Ground-state bootstrap of a double well coupled to a harmonic mode

On the whole of ℝ², with ħ = 1, H = ½(p_x² + p_y²) + V and
  V = 0.5(x² − 1)² + 0.25x + y² + 2x²y².
Bound the ground energy E₀ on both sides.

Bounds, including derived ones, are rounded outwards (lower ones down, upper ones up). Widths, growth factors and percentages come from the printed numbers, and keep two significant digits.

Expanded, V = 0.5x⁴ + 2x²y² − x² + y² + 0.25x + 0.5. The ground state is invariant under y → −y. The partial derivatives of V are
  V_x = 2x³ + 4xy² − 2x + 0.25
  V_y = 4x²y + 2y
Stationarity, ⟨[H, O]⟩ = 0, gives
  O = xp_x: ⟨p_x²⟩ = 2⟨x⁴⟩ + 4⟨x²y²⟩ − 2⟨x²⟩ + 0.25⟨x⟩
  O = yp_y: ⟨p_y²⟩ = 4⟨x²y²⟩ + 2⟨y²⟩
  O = p_x: 2⟨x³⟩ + 4⟨xy²⟩ − 2⟨x⟩ + 0.25 = 0
So E₀ = ⟨ε⟩, with ε = 1.5x⁴ + 6x²y² − 2x² + 2y² + 0.375x + 0.5.

Every state has ⟨O†O⟩ ≥ 0, and the ground state also has ⟨O†[H, O]⟩ ≥ 0, as O cannot lower its energy. For O = ∂_x + W, with a polynomial W, these are ⟨P⟩ ≥ 0 and ⟨N⟩ ≥ 0, where
  P = xV_x + W² − W_x, N = ½V_xx − 2WV_x + 0.5|∇W|², and likewise in the other variables.

From below:
  O = ∂_x + 0.2 + 0.4x − 0.2x²: P₁ = 2.04x⁴ + 4x²y² − 0.16x³ − 1.92x² + 0.81x − 0.36
  O = ∂_y + 1.4y − 0.1xy: P₂ = 4.01x²y² − 0.28xy² + 3.96y² + 0.1x − 1.4
  ε − 0.5P₁ − 0.5P₂ = 0.48x⁴ + 1.995x²y² + 0.08x³ + 0.14xy² − 1.04x² + 0.02y² − 0.08x + 1.38
This equals 0.78 + Σ vᵀGv, where the positive pivots of G's Gaussian elimination show that it is a sum of squares:
  v = (x², x, 1), G = [0.48, 0.04, −0.525; 0.04, 0.01, −0.04; −0.525, −0.04, 0.6], pivots ≈ 0.48, 0.0067, 0.024
  v = (xy, y), G = [1.995, 0.07; 0.07, 0.02], pivots ≈ 2.0, 0.018
Hence E₀ ≥ 0.78.

From above:
  O = ∂_x + 2.9x: N₃ = −11.6x⁴ − 23.2x²y² + 14.6x² + 2y² − 1.45x + 3.205
  O = ∂_y + 2.7y: N₄ = −21.6x²y² + 2x² − 10.8y² + 4.645
  −ε − 0.143N₃ − 0.214N₄ + 0.09V_x = 0.1588x⁴ + 1.94x²y² + 0.18x³ + 0.36xy² − 0.5158x² + 0.0252y² − 0.34765x − 1.929845
This equals −2.5 + Σ vᵀGv:
  v = (x², x, 1), G = [0.1588, 0.09, −0.29; 0.09, 0.0642, −0.173825; −0.29, −0.173825, 0.570155], pivots ≈ 0.16, 0.013, 0.034
  v = (xy, y), G = [1.94, 0.18; 0.18, 0.0252], pivots ≈ 1.9, 0.0085
Hence E₀ ≤ 2.5.

Give weight 1 to x and y and weight 2 to each momentum. Both conditions, for all O up to a total weight, and stationarity, for products of two such O, form a semidefinite program in the moments. Its least and greatest ⟨H⟩ bound E₀, and its duals are checked exactly. The width between the bounds is relative to the zero-point energy, E₀ − min V ≈ 1.79.

constraints | free moments | lower | upper | width | seconds
⟨V⟩ with position moments only | 8 | −0.2574 | none | — | 0.03
weight 2, without ⟨O†[H, O]⟩ ≥ 0 | 7 | 0.82 | none | — | 0.04
weight 2 (8 operators) | 10 | 0.82 | 2.36 | 0.86 | 0.08
weight 3 (16 operators) | 20 | 1.518 | 1.630 | 0.063 | 0.1
weight 4 (30 operators) | 30 | 1.53062 | 1.5340 | 0.0019 | 0.3
weight 5 (50 operators) | 48 | 1.53072967 | 1.5307399 | 5.7×10⁻⁶ | 1
weight 6 (80 operators) | 65 | 1.53073001 | 1.53073011 | 5.6×10⁻⁸ | 5

Trial states give E₀ ≤ 1.554 (Hartree product) and E₀ ≤ 1.53073003 (44 oscillator states a variable). The bootstrap's upper bound passes the first at weight 4.

With constraints left out at weight 4, each bound's distance from the opposite end of the best interval, [1.53073001, 1.53073003], grows by the factor in brackets:

restriction | lower | upper
momenta appear in no product | 1.513 (×160) | 2.09 (×170)
no O above weight 2 mixes variables | 1.504 (×240) | 1.64 (×33)
⟨O†O⟩ only without momenta | 1.31 (×2000) | 1.66 (×40)
⟨O†O⟩ only to weight 3 | 1.5258 (×45) | 1.578 (×14)
no O of weight 4 acts on x | 1.5230 (×70) | 1.624 (×29)

The same constraints bound other means. The further columns are uncertified.

mean of | certified at weight 4 | a loose optimum at weight 2, without ⟨O†[H, O]⟩ ≥ 0 | Hartree product state
x | [−0.2172, −0.2104] | −0.042 | −0.20
x² | [0.4883, 0.4925] | 1.10 | 0.47
y² | [0.2650, 0.2662] | 0.35 | 0.25
x²y² | [0.1077, 0.1090] | 0.00061 | 0.12
x⁴ | [0.6052, 0.6100] | 1.22 | 0.57
p_x² | [0.6123, 0.6175] | 0.23 | 0.61

The variance of y is at least 0.265, so the dipole sum rule makes its polarizability at least 4 × 0.265² ≥ 0.280. A Gaussian with variances 0.4 and 0.26, centred at (−0.17, 0), gives E₀ ≤ 1.5800, above the best upper bound by 2.8% of the zero-point energy. The harmonic approximation min V + ½Σω, with min V ≈ −0.257 and ω ≈ 2.17, 2.54, gives 2.098, which is provably too high.